Delsarte–Yudin and Cohn–Woo three-point bounds for 47 particles on the sphere S⁶ with the inverse-cube repulsion 1/r³

N = 47 classical particles lie on the unit sphere in ℝ⁷, and r is the chord between two. The energy E sums 1/r³ over all 1081 pairs, and E₀ is its minimum.

Bounds are rounded outwards (lower ones down, upper ones up). The percentages that pairs and triples leave or close come from the printed bounds, and shares of the slack are rounded so that they add up.

With t = x·y = 1 − r²/2, a pair has f(t) = 1/(2 − 2t)^(3/2). The zonal polynomials of S⁶ are P₁ = t, P₂ = (7t² − 1)/6, P₃ = (3t³ − t)/2, P₄ = (33t⁴ − 18t² + 1)/16, P₅ = (143t⁵ − 110t³ + 15t)/48, … By the addition theorem, each structure factor S_k = 1 + (2/47) Σ_pairs P_k(t) is a sum of squares. For h = Σ c_k P_k,
E = 1104.5 c₀ − 23.5 h(1) + Σ_pairs (f − h) + 23.5 Σ_(k≥1) c_k S_k,
so E₀ ≥ 1104.5 c₀ − 23.5 h(1) if h ≤ f and c₁, c₂, … ≥ 0.

Where should h touch f? The uniform moments are ⟨t^j⟩ = 0, 1/7, 0, 1/21, 0, … If S₁ to S_m vanished, a particle's 46 partners would have Σ t^j = 47⟨t^j⟩ − 1 = −1, 40/7, −1, 26/21, −1, … up to j = m. Rule m, the Gauss or Radau quadrature for these sums, puts w partners at each root t of a polynomial. As f's derivatives are nonnegative, its Hermite interpolant there is an h ≤ f. Each has c_k ≥ 0, and proves E₀ ≥ 23.5 Σ w f. The last column is the rule's own 1 + Σ w P_(m+1)(t), which no real configuration can make negative. All entries are calculated from the unrounded t and w.
m | polynomial | t (w) | f(t) | lower bound | S_(m+1)
1 | 46t + 1 | −0.022 (46) | 0.3423 | 370.0 | −6.6
2 | (t + 1)(105t − 11) | −1 (5.27), 0.105 (40.73) | 0.1250, 0.4174 | 415.0 | −6.3
3 | 91t² + 14t − 11 | −0.433 (19.44), 0.279 (26.56) | 0.2061, 0.5777 | 454.76 | −0.81
4 | (t + 1)(99t² + 6t − 11) | −1 (0.66), −0.365 (21.14), 0.304 (24.21) | 0.1250, 0.2217, 0.6094 | 458.75 | 0.81
At m = 5, 36t³ + 63t² + 2t − 7 has a root outside (−1, 1). Rule 4 has S₆ = 3.2, S₇ = −0.018, S₈ = 0.81, S₉ = 0.53, S₁₀ = 1.9. Imposing S_k ≥ 0 up to k = 18 gives 458.76.

For an explicit h of degree 4, round the nodes to −1, −0.4, −0.4, 0.3, 0.3 (doubled where h is tangent). Calculated unrounded and shown to 5 decimals, f's divided differences are
order 0: 0.125, 0.21343, 0.21343, 0.60368, 0.60368
order 1: 0.14739, 0.22868, 0.5575, 1.2936
order 2: 0.13548, 0.46974, 1.05158
order 3: 0.25712, 0.8312
order 4: 0.4416
h = 0.125 + 0.14739(t + 1) + 0.13548(t + 1)(t + 0.4) + 0.25712(t + 1)(t + 0.4)² + 0.4416(t + 1)(t + 0.4)²(t − 0.3)
= 0.34653 + 0.52738t + 0.78377t² + 0.91952t³ + 0.4416t⁴
= 0.47952 + 0.83388 P₁ + 0.87827 P₂ + 0.61301 P₃ + 0.21411 P₄.
Here f − h = (t + 1)(t + 0.4)²(t − 0.3)² f⁽⁵⁾(ξ)/120 ≥ 0, h(1) = 3.01879 and E₀ ≥ 458.6.

Could real particles follow rule 4? Call its shells A, B, C. The polynomials ℓ_a = Σ ℓ_ak P_k that are 1 on shell a and 0 on the others are 0.0383 + 0.0732 P₁ + 1.0348 P₂, 0.38 − 1.6364 P₁ − 2.0165 P₂, 0.5816 + 1.5632 P₁ + 0.9816 P₂. Sums of their products would be uniform averages, so a pair in shell c, at t, would carry 47 Σ ℓ_ak ℓ_bk P_k(t)/n_k − ℓ_a(1)δ_bc − ℓ_b(1)δ_ac triangles with the other sides a and b, where n_k = 1, 7, 27 counts harmonics. The table uses the unrounded t and ℓ, and takes each triangle on one of its sides.
ab on c | Gram determinant | count
AA on A | −4 | −0.395
AB on A | −1.863 | 1.129
AC on A | −0.484 | −1.078
BB on A | −0.533 | −4.113
BC on A | −0.004 | 24.119
CC on A | −0.371 | 1.169
BB on B | 0.503 | 6.692
BC on B | 0.722 | 13.571
CC on B | 0.614 | 9.892
CC on C | 0.778 | 14.543
The count is negative for AA on A, AC on A and BB on A. The count is positive, although a negative determinant forbids the triangle, for AB on A, BC on A and CC on A.

For three distinct particles x, y, z let u = x·y, v = x·z, p = y·z − uv and q = (1 − u²)(1 − v²). The zonal polynomials of the azimuths about x become Q₀ = 1, Q₁ = p, Q₂ = (6p² − q)/5, Q₃ = (8p³ − 3pq)/5, Q₄ = (80p⁴ − 48p²q + 3q²)/35, Q₅ = (24p⁵ − 20p³q + 3pq²)/7, … Averaged over triples, M_k[i, j] = 45⟨u^i v^j Q_k⟩ + ⟨u^(i+j) (1 − u²)^k⟩ is positive semidefinite, by the same addition theorem, and the Gram determinant requires q ≥ p². A semidefinite program adds this up to total degree D, and interval arithmetic verifies its bound.
D | moments | nearest shells t (w) with w > 0.06, uncertified | lower bound | seconds
8 | 40 | −1 (0.5), −0.86 (0.3), −0.36 (21), 0.3 (24), 0.51 (0.1) | 459.09 | 0.3
10 | 66 | −1 (0.4), −0.85 (0.6), −0.38 (16.9), −0.25 (4.4), 0.31 (23.7) | 459.46 | 0.5
12 | 101 | …, −0.84 (0.2), −0.56 (3.1), −0.32 (18.5), 0.1 (1), 0.31 (22.8) | 459.66 | 3.7
14 | 146 | …, −0.61 (1.9), −0.34 (18.4), −0.13 (1.4), 0.15 (1.9), 0.32 (21.8) | 459.809 | 10
16 | 203 | …, −0.42 (3.7), −0.32 (16), 0.08 (0.6), 0.25 (5.2), 0.33 (18.1) | 459.840 | 32

The best of 1000 numerical descents has, numerically, 10 kinds of site, with t from −0.996 to 0.487. Its verified energy gives 459.840 ≤ E₀ ≤ 460.805. Random positions average 617.7, so the correlation energy (the amount that the upper bound saves) is 156.9. Pairs alone leave 1.3% of the correlation energy. Triples close 16.1% of that at D = 8, 34.2% at D = 10, 44.0% at D = 12, 51.3% at D = 14 and 52.8% at D = 16, leaving 0.62%.

At D = 10 the gain over pairs (uncertified) falls to 81% without M₀, 19% without M₁, 48% without M₂ and 32% without M₃. It stays above 95% without any one of q ≥ p², M₄ and M₅. At D = 16, S₁ to S₈ are 0, 0.00067, 0, 0.061, 0.92, 2.7, 0.35, 0.75 in the relaxed optimum (where 0 means under 10⁻⁴) and 6.7×10⁻⁵, 0.0050, 0.0033, 0.11, 0.94, 2.6, 0.40, 0.72 in the trial. On the trial, the certificate's slack comes from M₃ (36%), penalized triangles (34%), M₂ (12%), M₁ (9%), M₄ (7%) and smaller terms (2%). No pair's slack can exceed the gap, so interval bounds on it show that a ground state has every r ≥ 0.46.